Chiral XY chain with a biquadratic coupling in the potential 0.4(1 − cos 3x)

An infinite classical chain has planar spins at angles xᵢ, and H = Σ [W(xᵢ₊₁ − xᵢ) + V(xᵢ)], with W(d) = 1 − cos(d − a) + 0.2(1 − cos 2d) and V(x) = 0.4(1 − cos 3x). Bound the least energy per site, E₀, over all configurations and mean twists, for a = 40°, 70°, 80°, 120°, 140° and 160°.

Bounds are rounded outwards (lower ones down, upper ones up) after allowing for numerical error, so even a round value can move by one in the last place. Gaps come from the printed bounds.

Give the link from x to y the energy W(y − x) + (V(x) + V(y))/2 + u(y) − u(x). For any bounded u the last two terms telescope, so the cheapest link bounds E₀ from below. The symmetry (x, y) → (−y, −x) allows an odd u, so take u = Σ bₘ sin 3mx, with m = 1 to n. A linear program chooses the bₘ, and interval arithmetic on a refined grid, with a bound on the curvature between its points, proves each minimum. By periodicity only |y − x − a| ≤ π matters.

For a = 40°, the trial state, from a search of periodic ones, has every x = 0°. It gives E₀ ≤ 0.23396, while states with mean steps of 17.1° and 20° lie 30% and 35% higher (such comparisons use unrounded energies, and omit rivals with periods over 7 sites, which can lie closer or slightly lower). With u = 0 a cheapest link runs from about −7° to 7°, and changes sin 3x by 0.72, which a chain cannot do on average. Percentages are relative to the upper bound.

n | bₘ | lower bound | gap
0 | – | 0.1509 | 36%
1 | 0.22 | 0.23389 | 0.030%

For a = 70°, the trial state takes x = −12.7°, 12.7° and repeats 120° further on, a mean step of 60°. It gives E₀ ≤ 0.51011, while states with mean steps of 51.4° and 48° lie 1.9% and 2.6% higher. With u = 0 a cheapest link runs from about −13° to 13°, and changes sin 3x by 1.3.

n | bₘ | lower bound | gap
0 | – | 0.4466 | 12%
1 | 0.0502 | 0.50615 | 0.78%
2 | −0.0167, 0.0432 | 0.51009 | 0.0039%

For a = 80°, the trial state takes x = 0° and repeats 120° further on, a mean step of 120°. It gives E₀ ≤ 0.53396, while states with mean steps of 102.9° and 100° lie 0.37% and 0.43% higher. With u = 0 a cheapest link runs from about 7° to 113°, and changes sin 3x by −0.72.

n | bₘ | lower bound | gap
0 | – | 0.4973 | 6.9%
1 | −0.037 | 0.5197 | 2.7%
2 | 0.0828, −0.0773 | 0.53113 | 0.53%
3 | −0.0365, 0.0509, −0.0543 | 0.53391 | 0.0094%

For a = 120°, the trial state takes x = 0° and repeats 120° further on, a mean step of 120°. It gives E₀ ≤ 0.30001, while states with mean steps of 137.1° and 140° lie 37% and 44% higher. With u = 0 a cheapest link runs from about −126° to 6°, and changes sin 3x by 0.62.

n | bₘ | lower bound | gap
0 | – | 0.2623 | 13%
1 | 0.12 | 0.29993 | 0.027%

For a = 140°, the trial state takes x = 0° and repeats 120° further on, a mean step of 120°. It gives E₀ ≤ 0.36031, while states with mean steps of 137.1° and 140° lie 4.7% and 5.5% higher. With u = 0 a cheapest link runs from about −131° to 11°, and changes sin 3x by 1.1.

n | bₘ | lower bound | gap
0 | – | 0.216 | 40%
1 | 0.147 | 0.3395 | 5.8%
2 | 0.1298, 0.0491 | 0.36030 | 0.0028%

For a = 160°, the trial state takes x = 18.8°, 210.2°, 360°, 509.8°, 701.2° and repeats 840° further on, a mean step of 168°. It gives E₀ ≤ 0.35322, while states with mean steps of 171.4° and 160° lie 0.62% and 0.79% higher. With u = 0 a cheapest link runs from about −16° to 136°, and changes sin 3x by 1.5.

n | bₘ | lower bound | gap
0 | – | 0.230 | 35%
1 | 0.062 | 0.3196 | 9.5%
2 | 0.036, 0.030 | 0.3418 | 3.2%
3 | 0.057, 0.010, 0.020 | 0.34859 | 1.3%
5 | not listed | 0.35303 | 0.054%

The lower bounds took 3 s.